Sums of squares for the gap of an anisotropic spin-½ ladder with an exact ground state

On an infinite chain with the rung singlet |s⟩ and the rung triplets |+⟩, |0⟩, |−⟩, Ω has amplitudes ⋯A(s₁)A(s₂)⋯, where
A(s) = [[2,0], [0,2]]
A(+) = [[0,18], [0,0]]
A(0) = [[4,0], [0,−4]]
A(−) = [[0,0], [−1,0]]
In H = Σhᵢ, each h projects 2 adjacent sites on the kernel of their density matrix in Ω. Bound the bulk gap Δ.

All bounds are rounded outwards (lower ones down, upper ones up). The percentage width comes from the printed bounds, as does the percentage after “at least”, which is rounded down.

The entries of A(s₁)A(s₂) give the 2-site states that occur in Ω:
(1,1): 4|ss⟩ + 8|s0⟩ − 18|+−⟩ + 8|0s⟩ + 16|00⟩
(1,2): 36|s+⟩ + 36|+s⟩ − 72|+0⟩ + 72|0+⟩
(2,1): −2|s−⟩ + 4|0−⟩ − 2|−s⟩ − 4|−0⟩
(2,2): 4|ss⟩ − 8|s0⟩ − 8|0s⟩ + 16|00⟩ − 18|−+⟩
They span 4 of 16 dimensions. Products of length 1 span all 2×2 matrices and 2 sites have exactly 4 zero-energy states. So on any longer stretch those differ only by their end indices, and Ω is the infinite chain's only one. The range of h, split into the parts P that it does not mix, is the orthogonal complement, spanned by these orthogonal vectors (squared norms in brackets):
P₁: φ₁ = |++⟩ (1)
P₂: φ₂ = |−−⟩ (1)
P₃: φ₃ = |s0⟩ − |0s⟩ (2); φ₄ = |ss⟩ + 2|+−⟩ + 2|00⟩ + 2|−+⟩ (13); φ₅ = 9|s0⟩ + 8|+−⟩ + 9|0s⟩ − 8|−+⟩ (290); φ₆ = 50|ss⟩ − 4|+−⟩ − 17|00⟩ − 4|−+⟩ (2821)
P₄: φ₇ = |s+⟩ − |+s⟩ (2); φ₈ = |+0⟩ + |0+⟩ (2); φ₉ = 2|s+⟩ + 2|+s⟩ + |+0⟩ − |0+⟩ (10)
P₅: φ₁₀ = |s−⟩ − |−s⟩ (2); φ₁₁ = |0−⟩ + |−0⟩ (2); φ₁₂ = 2|s−⟩ + |0−⟩ + 2|−s⟩ − |−0⟩ (10)

The transfer map E(X) = ΣA(s)XA(s)ᵀ is [[20,324], [1,20]] on X₁₁,X₂₂ and −12 on X₁₂ (likewise transposed). From (x + 12)²(x − 2)(x − 38) = 0 its top eigenvalue is λ = 38, with left eigenvector L = diag(1, 18) and right R = diag(18, 1). The next in modulus is −12, so the correlation length is 0.868.

Upper bound. Superpose, with phases zˣ = e^(ikx), the states in which site x has B in place of A, where B(s) = 2e₁₂, B(+) = 0, B(0) = −4e₁₂, B(−) = −e₁₁ in matrix units eᵢⱼ. A term of H feels only the copies with B under it, and each φ with N ≠ 0 contributes:
φ | N = ⟨φ|BA + zAB⟩ | tr(N†LNR)/‖φ‖²
φ₂ | ze₂₁ | 324
φ₃ | −16ze₁₂ | 128
φ₄ | −28ze₁₂ | 784/13
φ₆ | 472ze₁₂ | 78.97
φ₁₀ | −2ze₁₁ + 2ze₂₂ | 72
φ₁₁ | −4ze₁₁ + 4ze₂₂ | 288
φ₁₂ | −8ze₁₁ − 8ze₂₂ | 1152/5
The sum 1181.7, over λ²tr(LR) = 51984, is the energy per site: 0.02273 at k = π. Copies 0,1,2,3 sites apart overlap by 1/36, −1/114, 1/361, −6/6859, and the Fourier sum of all overlaps is the squared norm per site, 25/468. So Δ ≤ 0.426. The single mode Σₓe^(ikx)(Oₓ − ⟨O⟩)Ω with O = |0⟩⟨+| and k = π gives 0.659. Optimizing B on 1, 2, 3, 4 sites (12, 48, 192, 768 parameters, 2 s) gives Δ ≤ 0.4256, 0.4255, 0.4254, 0.4254 at k = π.

A short certificate, checked exactly, is M = {h₁,h₂} + ΣᵢΣ_P aᵢ(P) Pᵢ ≥ 0, where h = ΣP:
P | a₁, a₂ | 1 − Σa
P₁, P₂, P₄, P₅ | 3/10, 3/10 | 2/5
P₃ | 1/3, 4/15 | 2/5
The anticommutators have total weight 1 at distance 1, as in H², and farther terms commute and have products ≥ 0. So the translates of M add up to at most H² − (2/5)H, and Δ ≥ 2/5.

Lower bounds. Let εₘ be the least nonzero level of m consecutive terms with open ends. Terms more than 1 apart commute, so their products are ≥ 0, and ‖h‖ ≤ 1. Squaring the block and adding its translates, as Knabe did, then gives Δ ≥ (mεₘ − 1)/(m − 1). More flexibly, a semidefinite program makes Σᵢⱼhᵢhⱼ/(m − |i − j|) − γΣhᵢ/m + Y⊗1 − 1⊗Y ≥ 0 on the block, where Y acts on the excited states of m − 1 terms, within each class of strings that they connect. Over all translates Y cancels and only distant products are missing, so H² ≥ γH and Δ ≥ γ.
m | largest matrix | εₘ ≥ | Knabe | unknowns in Y | γ | seconds
2 | 20 | 7/10 | 2/5 | 24 | 0.4164 | 0.03
3 | 70 | 0.5842 | 0.3763 | 425 | 0.4233 | 0.2
4 | 252 | 0.5289 | 0.371 | – | not run | 0.07

What mattered at m = 3. Each version of that inequality is limited by a worst block state (uncertified), whose products at distance 0, 1, … add up to about the best γ, in units of its energy. With Y = 0 it has 25, 50, 25% of its energy on successive terms (averaged over degenerate states), whereas Y forces equal shares.
version | % of its energy in the leading parts of h | products by distance | γ
Y = 0 | P₄: 24, P₅: 24, P₁: 21, P₂: 21, the rest: 10 | 1.000, −0.624, 0.0002 | 0.3765
no products beyond distance 1 | P₄: 25, P₅: 25, P₃: 22, P₁: 14, the rest: 14 | 1.000, −0.577 | 0.4231
full | P₄: 25, P₅: 25, P₃: 22, P₁: 14, the rest: 14 | 1.000, −0.577, ≈0 | 0.4233
The best trial state puts 14, 14, 22, 25, 25% of its energy in P₁, P₂, P₃, P₄, P₅ (averaged over 2 degenerate ones).

So 0.4233 ≤ Δ ≤ 0.4254, a width of 0.49% of the upper bound. The level ε₄ exceeds Δ by at least 24%. A ring of 7 sites has gap 0.482 (uncertified), but these bounds are for the infinite chain.